Two charged anyons with statistics parameter 2/5 in a trap, between two solvable couplings

Two anyons in a plane gain the phase exp(iπα), α = 2/5, on exchange, and their wavefunction vanishes at contact. They have H = ½(p₁² + p₂² + r₁² + r₂²) + V in oscillator units, with V = 5/r at distance r. E is the lowest level with relative angular momentum −2 + α and an unexcited centre of mass.

Bounds are rounded outwards (lower ones down, upper ones up), and λ's fraction of the way between the solvable couplings is rounded down. Relative errors come from the printed numbers.

Write the state as f(r) times the free r^(8/5) exp(−r²/4). On f, H = 18/5 + K + V, and means ⟨…⟩ have the weight r^(21/5) exp(−r²/2). Here Krᵏ = k rᵏ − k(k + 16/5) rᵏ⁻². With V = λ/r and ε = E − 18/5, f = Σcₖrᵏ needs k(k + 16/5)cₖ = λcₖ₋₁ + (k − 2 − ε)cₖ₋₂, with c₀ = 1.

To end at degree 2 the series needs ε = 2, and then c₁ = (5/21)λ, c₂ = −5/26 + (25/1092)λ² and c₃ = −(1175/50778)λ + (125/101556)λ³. The largest zero of c₃, λ² = 94/5, λ ≈ 4.33590, gives the nodeless ground state f ≈ 1 + 1.032r + 0.2381r².

To end at degree 3 the series needs ε = 3, and then c₁ = (5/21)λ, c₂ = −15/52 + (25/1092)λ², c₃ = −(4175/101556)λ + (125/101556)λ³ and c₄ = 25/2496 − (625/281232)λ² + (625/14624064)λ⁴. The largest zero of c₄, λ² = 26 + √(11041/25), λ ≈ 6.85677, gives likewise f ≈ 1 + 1.633r + 0.7879r² + 0.1149r³.

ε(λ) is concave, being a minimum of linear functions, and λ = 5 lies at least 0.26344 of the way from 4.33590 to 6.85677, so ε ≥ 2 + 0.26344 ≥ 2.2634. The two exact states, used as trial states, give the tangents 2 + 0.6641 × 0.41585 ≤ 2.2762 and 3 − 1.85677 × 0.37941 ≤ 2.2956, whose slopes are their means of 1/r. The chord can be rescaled. Give the first problem 0.75 of the relative kinetic energy and 0.669 of the trap, and the second the rest. They use 4.33590(0.75³ × 0.669)^¼ + 6.85677(0.25³ × 0.331)^¼ ≈ 4.9991 of λ, so ε ≥ (23/5)√(0.75 × 0.669) + (28/5)√(0.25 × 0.331) − 13/5 ≥ 2.2692.

At λ = 5 itself, take ε = 2.236, the best from a scan, and stop at degree 3, working with exact coefficients and rounding only for display:
f ≈ 1 + (25/21)r + 0.35734r² + 0.016951r³
(K + V − 2.236)f ≈ 0.0004229r² + 0.01295r³.
Both are positive, so Barta gives ε ≥ 2.236.
With 2.425 and degree 2:
f ≈ 1 + (25/21)r + 0.33917r²
(K + V − 2.425)f ≈ −0.0005723r − 0.1441r².
Their signs differ everywhere, so the mean energy is lower and ε ≤ 2.425.

⟨Krᵏ⟩ = 0 and ⟨r⟩ = μ = √2 Γ(31/10)/Γ(13/5) ≈ 2.173930 give ⟨r²⟩ = 26/5, ⟨r³⟩ = (31/5)μ, ⟨r⁴⟩ = 936/25, ⟨r⁵⟩ = (1271/25)μ and ⟨r⁶⟩ = 43056/125. So Barta's unrounded f has ⟨f²⟩ ≈ 36.917, mean 2.236 + 0.0366862 and variance 0.0002520. The series ends at degree 4 with one change of sign at λ ≈ 4.665, where the second level is therefore at least 4, and it rises with λ, so Temple subtracts 0.0002520/(4 − 2.2726862).

Against the estimate ε ≈ 2.27255101 from 14 powers:
method | ε | relative error
chord | ≥ 2.2634 | 0.40%
rescaled chord | ≥ 2.2692 | 0.15%
series of degree 3 | ≥ 2.236 | 1.6%
Temple | ≥ 2.272540 | 0.00048%
better tangent | ≤ 2.2762 | 0.16%
series of degree 2 | ≤ 2.425 | 6.7%
mean of Barta's f | ≤ 2.27269 | 0.0061%
Hence 5.872540 ≤ E ≤ 5.87269.